Grand potential of free fermions on the stacked dice lattice with two types of bond at T = 1

The infinite stacked dice lattice has sites A, B and C in each cell (r₁,r₂,r₃). With a bare letter meaning cell 0, the bonds of type 1 are the translates of A–B, A–B(−1,0,0), A–B(0,−1,0), B–C, B–C(−1,0,0) and B–C(0,−1,0); those of type 2 are the translates of A–A(0,0,1), B–B(0,0,1) and C–C(0,0,1). Spinless fermions hop with the one-particle matrix h, whose elements are −3 on type 1 and −1 on type 2, with site energies 2 measured from the chemical potential. With Boltzmann's constant 1, bound W = 1 − T ln 2 − Ω, where Ω is the grand potential per site.

Bounds are rounded outwards (lower ones down, upper ones up), and the gaps between them come from the printed numbers. The factor by which the site weights grow is rounded up to a multiple of 1/2.

Over h's eigenvalues ε, Ω = ⟨ε⟩/2 − T⟨ln 2cosh(ε/2T)⟩. So W is the mean of g(x) = ln cosh((1/2)√x) over the spectrum of x = h². As a sum of T ln(1 + x/ν²) over Matsubara frequencies ν, g has derivatives of alternating sign. The absolute entries of h map the site weights (5, 7, 5) to (83, 118, 83), at most 17 times as much, so x ≤ 289.

Summing the squares in a row of hᵏ gives the diagonal of h²ᵏ.
At A and C, h²: 3×3² + 2² + 2×1² = 33; h⁴: 33² + 3×18² + 3×12² + 9×9² + 6×6² + 2×4² + 2×1² = 3472; h⁶: 3×324² + 182² + 6×108² + 2×96² + 21×54² + 6×36² + 18×27² + 6×9² + 2×6² + 2×1² = 519162.
At B, h²: 6×3² + 2² + 2×1² = 60; h⁴: 60² + 6×18² + 6×12² + 12×6² + 2×4² + 2×1² = 6874; h⁶: 344² + 6×324² + 2×177² + 12×108² + 24×54² + 12×36² + 12×9² + 2×6² + 2×1² = 1037400.

For k = 0, 1, …, the moments mₖ = ⟨xᵏ⟩ begin 1, 42, 4606, 691908, 122286150, 23900788012, 4997915388556. The means of (289 − x)xᵏ begin 247, 7532, 639226, 77675262, 11439909338, 1909412346912.

A Gauss, Radau or Lobatto rule replaces the spectrum by a few weighted nodes with the same moments up to order K, fixing none, one or both ends of x's range as nodes. The others are the roots of a polynomial that is orthogonal under the weight which vanishes at those ends. The rule integrates a Hermite interpolant of g, whose remainder has one sign, so rules with a node at 0 give lower bounds and the others upper bounds.
K = 1: Lobatto gives (247/289) g(0) + (42/289) g(289), so W ≥ 1.134.
   Gauss gives g(42), so W ≤ 2.549.
K = 2: Radau gives (29/47) g(0) + (18/47) g(329/3), so W ≥ 1.739.
   Radau gives 0.9555 g(7532/247) + 0.04451 g(289) ≈ 1.9797 + 0.3475, so W ≤ 2.328.
K = 3: Lobatto gives 0.5476 g(0) + 0.43477 g(84.87) + 0.017655 g(289) ≈ 0 + 1.701 + 0.138, so W ≥ 1.839.
   Gauss, from the roots of 203x² − 35604x + 560350, gives 0.8254 g(17.48) + 0.1746 g(157.9) ≈ 1.166 + 0.976, so W ≤ 2.142.
K = 4: Radau, from the roots of 40025x² − 9944337x + 431190441, gives 0.4589 g(0) + 0.45525 g(55.968) + 0.08583 g(192.5) ≈ 0 + 1.3876 + 0.5359, so W ≥ 1.923.
   Radau, from the roots of x² − 142.07x + 1744.2, gives 0.76476 g(13.574) + 0.22657 g(128.5) + 0.0086729 g(289) ≈ 0.898 + 1.127 + 0.068, so W ≤ 2.093.

Gaps are relative to the last row's midpoint, W ≈ 2.01, and some odd K are skipped.
K | W ≥ | W ≤ | gap/W
5 | 1.951 | 2.051 | 5.0%
6 | 1.976 | 2.036 | 3.0%
7 | 1.986 | 2.023 | 1.8%
8 | 1.995 | 2.018 | 1.1%
10 | 2.0016 | 2.0105 | 0.44%
12 | 2.0038 | 2.0075 | 0.18%
14 | 2.0046 | 2.0062 | 0.080%
These rules and 14 exact moments took 0.4 s. The high-temperature series begins 21/4 − 2303/96 + 57659/240 − 3299785/1024 ≈ −3001, with growing terms. Over a range of T, K = 8 gives:
T | W ≥ | W ≤
4 | 1.070382 | 1.070387
2 | 1.5862 | 1.5874
1 | 1.995 | 2.018
1/2 | 2.235 | 2.317
1/4 | 2.356 | 2.487

The derivatives of ½√x tanh(√x/2T) and of √x alternate too. At K = 14, the first gives the energy −1.5039 ≤ ⟨H − μN⟩ ≤ −1.4948 per site, hence for the entropy s = (⟨H − μN⟩ − Ω)/T, 0.193 ≤ s ≤ 0.205. The second gives −1.619 ≤ Ω ≤ −1.540 at T = 0.